Two fermions and an impurity in a one-dimensional trap

Two identical fermions A of mass 1 and an atom B of mass 6 move on a continuous line, each in a harmonic trap with ħ = ω = 1. Pairs repel by gδ(x − x′), with g(AB) = 3. E is the third level of odd parity of the internal motion, without the centre of mass's ½.

Bounds are rounded outwards (lower ones down, upper ones up). Gaps come from the printed numbers.

In mass-scaled coordinates this is a plane oscillator, where a pair of reduced mass μ makes a δ line of strength γ = g√μ: 3√(6/7) = 2.7775 for AB. Each ordering fills a wedge of angle φ, with cos²φ = (1/2) × (6/7)/1² = 3/7 (49.107°) for AAB and cos²φ = (6/7) × (6/7)/6² = 1/49 (81.787°) for ABA. Free levels are 2, 4, 4, 6, 6, 6, 8, 8, …, and hard cores on all three pairs give 3 + 180°/81.787° in ABA, so 4 ≤ E ≤ 5.201.

In the free states with (2, 1) and (0, 3) quanta along and across AA, √π V = 2 × 2.7775 × [[116/343, 0.1818], [0.1818, 118/343]] ≈ [[1.879, 1.010], [1.010, 1.911]], with eigenvalues 0.885 and 2.905, so first order estimates 4 + 2.905/√π = 5.639, beyond even the hard-core value.

Weinstein weakens each line by letting it act on only n Hermite modes. With G their free resolvent, each negative eigenvalue of 1/γ + G(ε) is a level lifted above ε. Take ε = 4.43 and the mode x exp(−x²/2), which leaves 2.93 for the motion across. On one line G = Γ(−1.215)/2Γ(−0.715) = −0.5121. Between lines whose directions differ by θ, √π G = Σⱼ C(2j, j) 4⁻ʲ cos²ʲ⁻¹θ (cos²θ − 2j sin²θ)/(2j + 2 − ε):
AB and the other AB, θ = 180° − 81.787°: −√(1/49) × [−1/2.43 + (95/98)/0.43 − (573/19208)/1.57 − 0.000762/3.57 − 1.82×10⁻⁵/5.57 + …], so the whole series gives G = −0.1470.
On the normalized difference of the AB modes, 1/γ + G = 0.3600 − 0.5121 + 0.1470 ≈ −0.0051. Of three free levels under 4.43, two can stay, so E ≥ 4.43. At 4.48, 0.055 lifts zero of three, too few.

Rayleigh–Ritz with polynomials in each wedge's polar coordinates gives upper bounds. Gaps are relative to the shift from 4, about 0.748.
n | trial functions | lower | upper | gap | time
1 | hard cores | 4.43 | 5.21 | 104% | 40 ms
2 | hard cores | 4.74 | 5.21 | 63% | 40 ms
4 | 40 | 4.74833 | 4.74853 | 0.027% | 50 ms
8 | 84 | 4.748459 | 4.748480 | 0.0028% | 60 ms
16 | 180 | 4.7484762 | 4.7484796 | 0.00045% | 90 ms
32 | 288 | 4.74847896 | 4.74847952 | 7.5×10⁻⁵% | 0.17 s
So 4.74847896 ≤ E ≤ 4.74847952.

The same methods enclose the other low levels of this symmetry.
level | free | bounds (lower at n = 8) | all cores hard
lowest | 2 | [2.804073, 2.804081] | 1 + 180°/81.787° ≈ 3.201 in ABA
second | 4 | [4.345886, 4.345888] | 1 + 180°/49.107° ≈ 4.665 in AAB
fourth | 6 | [6.309856, 6.309863] | 3 + 180°/49.107° ≈ 6.665 in AAB
fifth | 6 | [6.702278, 6.702321] | 5 + 180°/81.787° ≈ 7.201 in ABA
sixth | 6 | [6.906057, 6.906059] | 1 + 540°/81.787° ≈ 7.603 in ABA

Scaling all couplings:
g(AB) | lower at n = 16 | upper
0.3 | 4.1481198 | 4.1481199
1.5 | 4.5220768 | 4.5220778
6 | 4.9397010 | 4.9397082
30 | 5.144654 | 5.144670